A ladder of bounds on the lowest ¹Ag, ³B₃u and ¹B₃u levels of Li₂H₂⁶⁺ (75° rhombus, R = 1.25 bohr)

Two electrons move in the continuum around fixed nuclei: Li(1), H(1), Li(2) and H(2) go round a rhombus of side R, whose angle at Li(1) is 75°, where R = 1.25. In atomic units Ĥ = h₁ + h₂ + 1/r₁₂, with h = −∇²/2 − 3/r_Li(1) − 1/r_H(1) − 3/r_Li(2) − 1/r_H(2). Energies omit the nuclear repulsion, 4·3/1.25 + 1/1.5219 + 9/1.9834 ≈ 14.795. The point group is D2h, with Li(1) at (0.99, 0, 0), H(1) at (0, 0.76, 0), Li(2) at (−0.99, 0, 0) and H(2) at (0, −0.76, 0). In each of the sectors ¹Ag (totally symmetric), ³B₃u (transforming like x) and ¹B₃u, the levels are E₀ ≤ E₁ ≤ …, with each multiplet counted once. Enclose E₀.

Bounds are rounded outwards (lower ones and ρ down, upper ones up). Percentage gaps come from the printed numbers.

The simplest bound unites the centres. With the hydrogen-like g_A = −∇²/2 − 8/r_A, h = (3/8)g_Li(1) + (1/8)g_H(1) + (3/8)g_Li(2) + (1/8)g_H(2), so dropping the repulsion and filling each g's shells gives at least −64 for singlets (1s²) and −40 for triplets (1s 2s). The states of h below −2.05 are counted by the eigenvalues above 1 of its Birman–Schwinger kernel. Expanding that in 1540 Sturmians, with a bound on the rest, shows that eigenvalue number 18 is at most 0.969, so there are only 17: 5×ag + 3×b₃u + 3×b₂u + 3×b₁u + b₁g + b₂g + b₃g. Gaussian orbitals |i⟩ approximate those, and 3×ag + b₁g + b₂g + 2×b₃u + b₃g + 2×b₁u + b₂u more allow for correlation. Bounds on their residuals prove h ≥ Σ eᵢ|i⟩⟨i| − 2.05(1 − P), where P projects on all 28. These are the main ones used below, with their radius about the centre of charge, their mean inverse distance from each kind of centre (which shows where they sit) and their e:

orbital | √⟨r²⟩ | ⟨1/r_Li(1)⟩ | ⟨1/r_H(1)⟩ | e
1ag | 1.03 | 1.64 | 0.91 | −7.871
1b₃u | 1.10 | 1.81 | 0.81 | −7.533
2ag | 1.08 | 1.13 | 1.13 | −4.912
3ag | 1.9 | 0.66 | 0.64 | −3.388
2b₃u | 2.2 | 0.68 | 0.51 | −3.029

¹Ag has 8·9/2 (ag⊗ag) + 5·6/2 (b₃u⊗b₃u) + 4·5/2 (b₂u⊗b₂u) + 5·6/2 (b₁u⊗b₁u) + 2·3/2 (b₁g⊗b₁g) + 2·3/2 (b₂g⊗b₂g) + 2·3/2 (b₃g⊗b₃g) = 85 configurations. ³B₃u has 8·5 (ag⊗b₃u) + 4·2 (b₂u⊗b₁g) + 5·2 (b₁u⊗b₂g) = 58 configurations. ¹B₃u has 8·5 (ag⊗b₃u) + 4·2 (b₂u⊗b₁g) + 5·2 (b₁u⊗b₂g) = 58 configurations. Without repulsion a configuration has its bare energy, the sum of its e. A state with an electron outside P is only known to lie above −7.871 − 2.05 = −9.921, a ceiling on every bound from these orbitals. Bazley's projection restores part of the repulsion: by Cauchy–Schwarz, 1/r₁₂ is at least the operator that is (Q r₁₂ Q)⁻¹ on a set Q of configurations and 0 elsewhere, so that replacement lowers every level.

Alone in Q, a configuration is lifted by 1/⟨r₁₂⟩, which is less than its true ⟨1/r₁₂⟩, while the others stay at their bare energies. The lowest few are:

sector | configuration | bare | ⟨r₁₂⟩ | bare + 1/⟨r₁₂⟩ | ⟨1/r₁₂⟩
¹Ag | (1ag)² | −7.871 − 7.871 = −15.742 | 1.292 | −14.97 | 1.16
¹Ag | (1b₃u)² | −7.533 − 7.533 = −15.066 | 1.356 | −14.33 | 1.25
¹Ag | 1ag 2ag | −7.871 − 4.912 = −12.783 | 1.316 | −12.02 | 1.13
¹Ag | 1ag 3ag | −7.871 − 3.388 = −11.259 | 1.983 | −10.75 | 0.678
³B₃u | 1ag 1b₃u | −7.871 − 7.533 = −15.404 | 1.902 | −14.88 | 0.566
³B₃u | 1b₃u 2ag | −7.533 − 4.912 = −12.445 | 1.545 | −11.80 | 0.779
³B₃u | 1b₃u 3ag | −7.533 − 3.388 = −10.921 | 2.045 | −10.43 | 0.595
³B₃u | 1ag 2b₃u | −7.871 − 3.029 = −10.900 | 2.214 | −10.45 | 0.558
¹B₃u | 1ag 1b₃u | −7.871 − 7.533 = −15.404 | 0.7551 | −14.08 | 1.81
¹B₃u | 1b₃u 2ag | −7.533 − 4.912 = −12.445 | 1.281 | −11.66 | 1.10
¹B₃u | 1b₃u 3ag | −7.533 − 3.388 = −10.921 | 2.021 | −10.43 | 0.652
¹B₃u | 1ag 2b₃u | −7.871 − 3.029 = −10.900 | 2.193 | −10.44 | 0.638

With Q made of all configurations of the lowest orbitals (22 s in all), each sector's first two levels are bounded as follows:

orbitals | size of Q in ¹Ag | E₀ ≥ | E₁ ≥ | size of Q in ³B₃u | E₀ ≥ | E₁ ≥ | size of Q in ¹B₃u | E₀ ≥ | E₁ ≥
1 | 1 | −15.066 | −14.969 | 0 | −15.404 | −12.445 | 0 | −15.404 | −12.445
2 | 2 | −14.986 | −13.962 | 1 | −14.879 | −12.445 | 1 | −14.080 | −12.445
3 | 4 | −14.982 | −13.905 | 2 | −14.864 | −11.771 | 2 | −14.035 | −11.601
4 | 5 | −14.979 | −13.903 | 2 | −14.864 | −11.771 | 2 | −14.035 | −11.601
6 | 9 | −14.968 | −13.896 | 3 | −14.859 | −11.770 | 3 | −14.027 | −11.601
9 | 13 | −14.967 | −13.873 | 8 | −14.857 | −11.760 | 8 | −14.000 | −11.597
13 | 23 | −14.966 | −13.869 | 15 | −14.856 | −11.742 | 15 | −13.994 | −11.566
17 | 36 | −14.965 | −13.859 | 21 | −14.855 | −11.736 | 21 | −13.985 | −11.551
22 | 52 | −14.956 | −13.824 | 36 | −14.848 | −11.720 | 36 | −13.949 | −11.543
28 | 85 | −14.952 | −13.766 | 58 | −14.848 | −11.699 | 58 | −13.884 | −11.473

For a normalized ψ of K symmetrized correlated Gaussians, λ = ⟨Ĥ⟩ is an upper bound and r = (Ĥ − λ)ψ is the residual. If λ < ρ ≤ E₁, then (Ĥ − E₀)(Ĥ − ρ) ≥ 0, which gives Temple's E₀ ≥ λ − ‖r‖²/(ρ − λ). Even with half its kinetic energy, h is certified to stay above −14.1. So with T the electrons' kinetic energy and any s > 0, Ĥ + c ≥ (T + s)/2 for c = 28.2 + s/2. Dividing the product by Ĥ + c discounts the residual's short wavelengths, and gives the weighted bound E₀ ≥ λ − μ(ρ + c)/(ρ − λ) for a certified μ ≥ 2⟨r|(T + s)⁻¹|r⟩. Both norms are rounded up far enough to cover the rounding of λ.

¹Ag has ρ = −13.766, s = 5 and c = 30.7:

K | λ | ‖r‖² | μ | Temple's bound | weighted bound | seconds
2 | −14.661 | 42.2 | 0.485 | −61.9 | −23.838 | 0.1
4 | −14.834 | 28.5 | 0.165 | −41.6 | −17.451 | 0.3
8 | −14.911 | 17.5 | 0.0463 | −30.2 | −15.596 | 0.8
16 | −14.930 | 9.06 | 0.00958 | −22.72 | −15.070 | 1.7
32 | −14.9341 | 4.19 | 0.00134 | −18.53 | −14.9536 | 4.7
64 | −14.93460 | 1.60 | 0.000127 | −16.31 | −14.93645 | 13
128 | −14.934650 | 0.593 | 1.12×10⁻⁵ | −15.443 | −14.934813 | 40

In the last row ρ − λ = 1.168650, so the weighted bound subtracts 1.12×10⁻⁵·16.934/1.168650 ≤ 0.000163.

³B₃u has ρ = −11.699, s = 5 and c = 30.7:

K | λ | ‖r‖² | μ | Temple's bound | weighted bound | seconds
2 | −14.629 | 42.7 | 0.436 | −29.3 | −17.457 | 0.1
4 | −14.778 | 28.6 | 0.123 | −24.07 | −15.538 | 0.3
8 | −14.830 | 13.4 | 0.0178 | −19.11 | −14.939 | 0.7
16 | −14.8375 | 5.94 | 0.00314 | −16.74 | −14.8566 | 1.5
32 | −14.83873 | 2.36 | 0.000401 | −15.591 | −14.84116 | 4.0
64 | −14.838880 | 1.11 | 3.35×10⁻⁵ | −15.193 | −14.839083 | 13
128 | −14.8388927 | 0.413 | 3.52×10⁻⁶ | −14.971 | −14.8389141 | 37

In the last row ρ − λ = 3.1398927, so the weighted bound subtracts 3.52×10⁻⁶·19.001/3.1398927 ≤ 0.0000214.

¹B₃u has ρ = −11.473, s = 5 and c = 30.7:

K | λ | ‖r‖² | μ | Temple's bound | weighted bound | seconds
4 | −13.665 | 23.0 | 0.147 | −24.2 | −14.955 | 0.2
8 | −13.725 | 13.1 | 0.0405 | −19.55 | −14.071 | 0.6
16 | −13.7425 | 8.24 | 0.0109 | −17.38 | −13.8349 | 1.5
32 | −13.7469 | 3.38 | 0.00133 | −15.24 | −13.7582 | 3.2
64 | −13.74738 | 1.17 | 0.000128 | −14.262 | −13.74847 | 11
128 | −13.747430 | 0.478 | 1.37×10⁻⁵ | −13.958 | −13.747546 | 33
256 | −13.7474347 | 0.281 | 1.97×10⁻⁶ | −13.871 | −13.7474514 | 140

In the last row ρ − λ = 2.2744347, so the weighted bound subtracts 1.97×10⁻⁶·19.227/2.2744347 ≤ 0.0000167.

Here are the lower bounds together. In brackets is each one's gap to the best upper bound, relative to the ionization energy (the ion's ground energy, from a separate trial function, less this level's upper bound: −7.868 + 14.934 = 7.066 for ¹Ag, −7.868 + 14.838 = 6.970 for ³B₃u, −7.868 + 13.747 = 5.879 for ¹B₃u).

method | ¹Ag | ³B₃u | ¹B₃u
united centres | −64 (694%) | −40 (361%) | −64 (855%)
bare | −15.742 (11%) | −15.404 (8.1%) | −15.404 (28%)
Bazley, one configuration | −15.066 (1.9%) | −14.879 (0.58%) | −14.080 (5.7%)
Bazley, 28 orbitals | −14.952 (0.25%) | −14.848 (0.13%) | −13.884 (2.3%)
Temple | −15.443 (7.2%) | −14.971 (1.9%) | −13.871 (2.1%)
weighted | −14.934813 (0.0023%) | −14.8389141 (0.00031%) | −13.7474514 (0.00028%)
E₀ ∈ | [−14.934813, −14.934650] | [−14.8389141, −14.8388927] | [−13.7474514, −13.7474347]

³B₃u − ¹Ag is in [0.0957359, 0.0959203], and the first row whose bound on ³B₃u proves that order is "Bazley, one configuration". ¹B₃u − ¹Ag is in [1.1871986, 1.1873783], and the first row whose bound on ¹B₃u proves that order is "Bazley, one configuration". Adding at least 14.794 for the centres puts ¹Ag above −0.141, at least 8.859 above separated ground-state Li²⁺ + Li²⁺ + H⁺ + H⁺ (−9/2 − 9/2 = −9). Adding at least 14.794 for the centres puts ³B₃u above −0.045, at least 8.955 above separated ground-state Li²⁺ + Li²⁺ + H⁺ + H⁺. The lowest triplet is ³B₃u, as the same methods give ³Ag ≥ −12.012, ³B₂u ≥ −11.884, ³B₁g ≥ −11.542 and at least −11.360 in every other sector. The last trial functions have these means, which are not bounds (Σ runs over the electrons, and equivalent centres are averaged):

state | kinetic energy | r₁₂ | 1/r₁₂ | Σ1/r_Li(1) | Σ1/r_H(1)
¹Ag | 8.140 | 1.82 | 0.634 | 3.368 | 1.749
³B₃u | 8.851 | 1.94 | 0.552 | 3.475 | 1.696
¹B₃u | 7.215 | 0.901 | 1.492 | 3.151 | 1.775